Pair creation of bosons on an open ladder of three rungs

The a are boson annihilation operators. Enclose the lowest eigenvalue E₀ of
  (a) H = 7a₁†a₁ + 7a₂†a₂ + 7a₃†a₃ + 7a₄†a₄ + 7a₅†a₅ + 7a₆†a₆ + (a₁a₂ + a₁a₃ + a₂a₄ + a₃a₄ + a₃a₅ + a₄a₆ + a₅a₆ + h.c.)
  (b) H = 15a₁†a₁ + 15a₂†a₂ + 15a₃†a₃ + 15a₄†a₄ + 15a₅†a₅ + 15a₆†a₆ + (4a₁a₂ + 4a₁a₃ + 4a₂a₄ + 2a₃a₄ + 4a₃a₅ + 4a₄a₆ + 4a₅a₆ + h.c.)
  (c) H = 12a₁†a₁ + 12a₂†a₂ + 6a₃†a₃ + 6a₄†a₄ + 12a₅†a₅ + 12a₆†a₆ + (a₁a₂ + 3a₁a₃ + 3a₂a₄ + a₃a₄ + a₃a₅ + a₄a₆ + 3a₅a₆ + h.c.)

Bounds are rounded outwards (lower ones down, upper ones up). Percentages come from the rounded numbers as printed.

(a) Write |A|² for A†A, and share each pair term between the squares of its two sites:
  |12a₁ + a₂† + a₃†|² = 2 + 144a₁†a₁ + a₂†a₂ + a₃†a₃ + (12a₁a₂ + 12a₁a₃ + a₃†a₂ + h.c.)
  |a₁† + 12a₂ + a₄†|² = 2 + a₁†a₁ + 144a₂†a₂ + a₄†a₄ + (12a₁a₂ + a₄†a₁ + 12a₂a₄ + h.c.)
  |a₁† + 12a₃ + a₄† + a₅†|² = 3 + a₁†a₁ + 144a₃†a₃ + a₄†a₄ + a₅†a₅ + (12a₁a₃ + a₄†a₁ + a₅†a₁ + 12a₃a₄ + 12a₃a₅ + a₅†a₄ + h.c.)
  |a₂† + a₃† + 12a₄ + a₆†|² = 3 + a₂†a₂ + a₃†a₃ + 144a₄†a₄ + a₆†a₆ + (a₃†a₂ + 12a₂a₄ + a₆†a₂ + 12a₃a₄ + a₆†a₃ + 12a₄a₆ + h.c.)
  |a₃† + 12a₅ + a₆†|² = 2 + a₃†a₃ + 144a₅†a₅ + a₆†a₆ + (12a₃a₅ + a₆†a₃ + 12a₅a₆ + h.c.)
  |a₄† + a₅† + 12a₆|² = 2 + a₄†a₄ + a₅†a₅ + 144a₆†a₆ + (a₅†a₄ + 12a₄a₆ + 12a₅a₆ + h.c.)
Subtracting these from H with weights 1/24, 1/24, 1/24, 1/24, 1/24, 1/24 leaves R, where
  24R = −14 + 22a₁†a₁ + 22a₂†a₂ + 21a₃†a₃ + 21a₄†a₄ + 22a₅†a₅ + 22a₆†a₆ − (2a₄†a₁ + a₅†a₁ + 2a₃†a₂ + a₆†a₂ + 2a₆†a₃ + 2a₅†a₄ + h.c.).
Its quadratic part is diagonally dominant, hence nonnegative, so E₀ ≥ −7/12 ≥ −0.5834.

For an upper bound, take (14 − a₁†a₂† − a₁†a₃† − a₂†a₄† − a₃†a₄† − a₃†a₅† − a₄†a₆† − a₅†a₆†)|0⟩. With amplitudes v₀ and vᵢⱼ, pair couplings g and frequencies ω, the energy is 2v₀Σ gᵢⱼvᵢⱼ + Σ (ωᵢ + ωⱼ)vᵢⱼ² over the squared norm. So ⟨H⟩ = [28·(−7) + 14 + 14 + 14 + 14 + 14 + 14 + 14]/203 = −14/29 ≤ −0.4827.

Hence −0.5834 ≤ E₀ ≤ −0.4827, a gap of 21% of the trial energy's depth below the vacuum (at 0). Numerically (uncertified) E₀ ≈ −0.5136, so the lower bound has 69% of the slack.

(b) Take
  |13a₁ + 2a₂† + 2a₃†|² = 8 + 169a₁†a₁ + 4a₂†a₂ + 4a₃†a₃ + (26a₁a₂ + 26a₁a₃ + 4a₃†a₂ + h.c.)
  |2a₁† + 13a₂ + 2a₄†|² = 8 + 4a₁†a₁ + 169a₂†a₂ + 4a₄†a₄ + (26a₁a₂ + 4a₄†a₁ + 26a₂a₄ + h.c.)
  |2a₁† + 13a₃ + a₄† + 2a₅†|² = 9 + 4a₁†a₁ + 169a₃†a₃ + a₄†a₄ + 4a₅†a₅ + (26a₁a₃ + 2a₄†a₁ + 4a₅†a₁ + 13a₃a₄ + 26a₃a₅ + 2a₅†a₄ + h.c.)
  |2a₂† + a₃† + 13a₄ + 2a₆†|² = 9 + 4a₂†a₂ + a₃†a₃ + 169a₄†a₄ + 4a₆†a₆ + (2a₃†a₂ + 26a₂a₄ + 4a₆†a₂ + 13a₃a₄ + 2a₆†a₃ + 26a₄a₆ + h.c.)
  |a₃† + 7a₅ + a₆†|² = 2 + a₃†a₃ + 49a₅†a₅ + a₆†a₆ + (7a₃a₅ + a₆†a₃ + 7a₅a₆ + h.c.)
  |a₄† + a₅† + 7a₆|² = 2 + a₄†a₄ + a₅†a₅ + 49a₆†a₆ + (a₅†a₄ + 7a₄a₆ + 7a₅a₆ + h.c.)
Subtracting these from H with weights 1/13, 1/13, 1/13, 1/13, 2/7, 2/7 leaves R, where
  91R = −342 + 126a₁†a₁ + 126a₂†a₂ + 121a₃†a₃ + 121a₄†a₄ + 37a₅†a₅ + 37a₆†a₆ − (42a₄†a₁ + 28a₅†a₁ + 42a₃†a₂ + 28a₆†a₂ + 40a₆†a₃ + 40a₅†a₄ + h.c.).
The quadratic part of 91R is (14/9)|9a₁ − 3a₄ − 2a₅|² + (1/2493)|−444a₄ + 277a₅|² + (7735/277)|a₄|² + (14/9)|9a₂ − 3a₃ − 2a₆|² + (1/2493)|−444a₃ + 277a₆|² + (7735/277)|a₃|², so E₀ ≥ −342/91 ≥ −3.7583.

For an upper bound, take (16 − 2a₁†a₂† − 2a₁†a₃† − 2a₂†a₄† − a₃†a₄† − 2a₃†a₅† − 2a₄†a₆† − 2a₅†a₆†)|0⟩. So ⟨H⟩ = [32·(−50) + 30·4 + 30·4 + 30·4 + 30 + 30·4 + 30·4 + 30·4]/281 = −850/281 ≤ −3.0249.

Hence −3.7583 ≤ E₀ ≤ −3.0249, a gap of 24% of the trial energy's depth below the vacuum (at 0). Numerically E₀ ≈ −3.6090, so the upper bound has 80% of the slack.

(c) Take
  |22a₁ + a₂† + 4a₃†|² = 17 + 484a₁†a₁ + a₂†a₂ + 16a₃†a₃ + (22a₁a₂ + 88a₁a₃ + 4a₃†a₂ + h.c.)
  |a₁† + 22a₂ + 4a₄†|² = 17 + a₁†a₁ + 484a₂†a₂ + 16a₄†a₄ + (22a₁a₂ + 4a₄†a₁ + 88a₂a₄ + h.c.)
  |2a₁† + 10a₃ + a₄† + a₅†|² = 6 + 4a₁†a₁ + 100a₃†a₃ + a₄†a₄ + a₅†a₅ + (20a₁a₃ + 2a₄†a₁ + 2a₅†a₁ + 10a₃a₄ + 10a₃a₅ + a₅†a₄ + h.c.)
  |2a₂† + a₃† + 10a₄ + a₆†|² = 6 + 4a₂†a₂ + a₃†a₃ + 100a₄†a₄ + a₆†a₆ + (2a₃†a₂ + 20a₂a₄ + 2a₆†a₂ + 10a₃a₄ + a₆†a₃ + 10a₄a₆ + h.c.)
  |a₃† + 22a₅ + 3a₆†|² = 10 + a₃†a₃ + 484a₅†a₅ + 9a₆†a₆ + (22a₃a₅ + 3a₆†a₃ + 66a₅a₆ + h.c.)
  |a₄† + 3a₅† + 22a₆|² = 10 + a₄†a₄ + 9a₅†a₅ + 484a₆†a₆ + (3a₅†a₄ + 22a₄a₆ + 66a₅a₆ + h.c.)
Subtracting these from H with weights 1/44, 1/44, 1/20, 1/20, 1/44, 1/44 leaves R, where
  220R = −402 + 171a₁†a₁ + 171a₂†a₂ + 124a₃†a₃ + 124a₄†a₄ + 164a₅†a₅ + 164a₆†a₆ − (42a₄†a₁ + 22a₅†a₁ + 42a₃†a₂ + 22a₆†a₂ + 26a₆†a₃ + 26a₅†a₄ + h.c.).
Its quadratic part is diagonally dominant, hence nonnegative, so E₀ ≥ −201/110 ≥ −1.8273.

For an upper bound, take (15 − a₁†a₂† − 2a₁†a₃† − 2a₂†a₄† − a₃†a₄† − a₃†a₅† − a₄†a₆† − 2a₅†a₆†)|0⟩. So ⟨H⟩ = [30·(−22) + 24 + 18·4 + 18·4 + 12 + 18 + 18 + 24·4]/241 = −348/241 ≤ −1.4439.

Hence −1.8273 ≤ E₀ ≤ −1.4439, a gap of 27% of the trial energy's depth below the vacuum (at 0). Numerically E₀ ≈ −1.6919, so the upper bound has 65% of the slack.